Building the Kantorovich potential of three electrons on 7 sites of a body-centred cubic lattice

A finite lattice model has three electrons, at most one per site. With coordinates in units of 1/√3, the sites are A (2,1,0), B (1,0,1), C (1,2,1), D (3,2,1), E (0,1,2), F (2,1,2), G (1,0,3). The Coulomb pair energy 100/r is rounded to w = 100, 87, 61, 52, 50 at squared distances r² = 1, 4/3, 8/3, 11/3, 4. The mean occupations are ρ = A 0.5, B 0.4, C 0.6, D 0.4, E 0.5, F 0.3, G 0.3. A plan is a mixture of configurations (lists of occupied sites) with these means, and V is the least mean repulsion of any plan. No quantum state with these occupations has less.

The pair energies are
    B   C   D   E   F   G
A 100 100 100  61  87  52
B      87  61 100 100  87
C          87 100 100  61
D              52 100  50
E                  87 100
F                     100

Given any potential u on the sites, call a configuration's repulsion minus its sum of u its net energy. If c is the lowest of the 35 net energies, averaging gives V ≥ c + Σ u_i ρ_i. Start from the Hartree potential Σ_{j≠i} w_ij ρ_j, rounded: u = A 212, B 233, C 218, D 198, E 207, F 257, G 197. The lowest is AEF, with c = 235 − 212 − 207 − 257 = −441, so V ≥ −441 + 648.9 = 207.9.

If every lowest configuration has at most k electrons in a set S, but ρ(S) > k, raising u on S by δ gains δ(ρ(S) − k), until a fuller configuration ties. Each step scans many sets for an S with a large gain. It lists the configurations that are lowest, then one that ties with them soonest and its present net energy.
1. S = ACD has ρ = 1.5 but gets 1 from AEF. CDG has 2 there, at 198 − 218 − 198 − 197 = −415, so δ = 26. Now u = (238, 233, 244, 224, 207, 257, 197), c = −467, V ≥ 220.9.
2. S = CE has ρ = 1.1 but gets 1 from AEF, CDG. CDE has 2 there, at 239 − 244 − 224 − 207 = −436, so δ = 31. Now u = (238, 233, 275, 224, 238, 257, 197), c = −498, V ≥ 224.
3. S = BEG has ρ = 1.2 but gets 1 from AEF, CDE, CDG. BDE has 2 there, at 213 − 233 − 224 − 238 = −482, so δ = 16. Now u = (238, 249, 275, 224, 254, 257, 213), c = −514, V ≥ 227.2.
4. S = BCEFG has ρ = 2.1 but gets 2 from AEF, BDE, CDE, CDG. BCG has 3 there, at 235 − 249 − 275 − 213 = −502, so δ = 12. Now u = (238, 261, 287, 224, 266, 269, 225), c = −538, V ≥ 228.4.
5. S = ABCDF has ρ = 2.2 but gets 2 from AEF, BCG, BDE, CDE, CDG. BCD has 3 there, at 235 − 261 − 287 − 224 = −537, so δ = 1. Now u = (239, 262, 288, 225, 266, 270, 225), c = −540, V ≥ 228.6.
6. S = AC has ρ = 1.1 but gets at most 1 from AEF, BCD, BCG, BDE, CDE, CDG. ACG has 2 there, at 213 − 239 − 288 − 225 = −539, so δ = 1. Now u = (240, 262, 289, 225, 266, 270, 225), c = −541, V ≥ 228.7.
7. S = ABDEG has ρ = 2.1 but gets 2 from ACG, AEF, BCD, BCG, CDE, CDG. BDE has 3 there, at 213 − 262 − 225 − 266 = −540, so δ = 1. Now u = (241, 263, 289, 226, 267, 270, 226), c = −543, V ≥ 228.8.

The lowest configurations can now be mixed into ρ, and such a plan attains the bound:
probability | configuration | repulsion | sum of u
0.3 | AEF | 61 + 87 + 87 = 235 | 778
0.2 | ACG | 100 + 52 + 61 = 213 | 756
0.2 | BCD | 87 + 61 + 87 = 235 | 778
0.1 | BCG | 87 + 87 + 61 = 235 | 778
0.1 | BDE | 61 + 100 + 52 = 213 | 756
0.1 | CDE | 87 + 100 + 52 = 239 | 782
Hence V = 0.3·235 + 0.2·213 + 0.2·235 + 0.1·235 + 0.1·213 + 0.1·239 = 228.8, which is 95.69 below the mean field, Σ_{i<j} w_ij ρ_i ρ_j = 324.49. Relative to that 95.69, the gap was 22% initially, 5.0% after step 2, 0.42% after step 4 and 0.10% after step 6.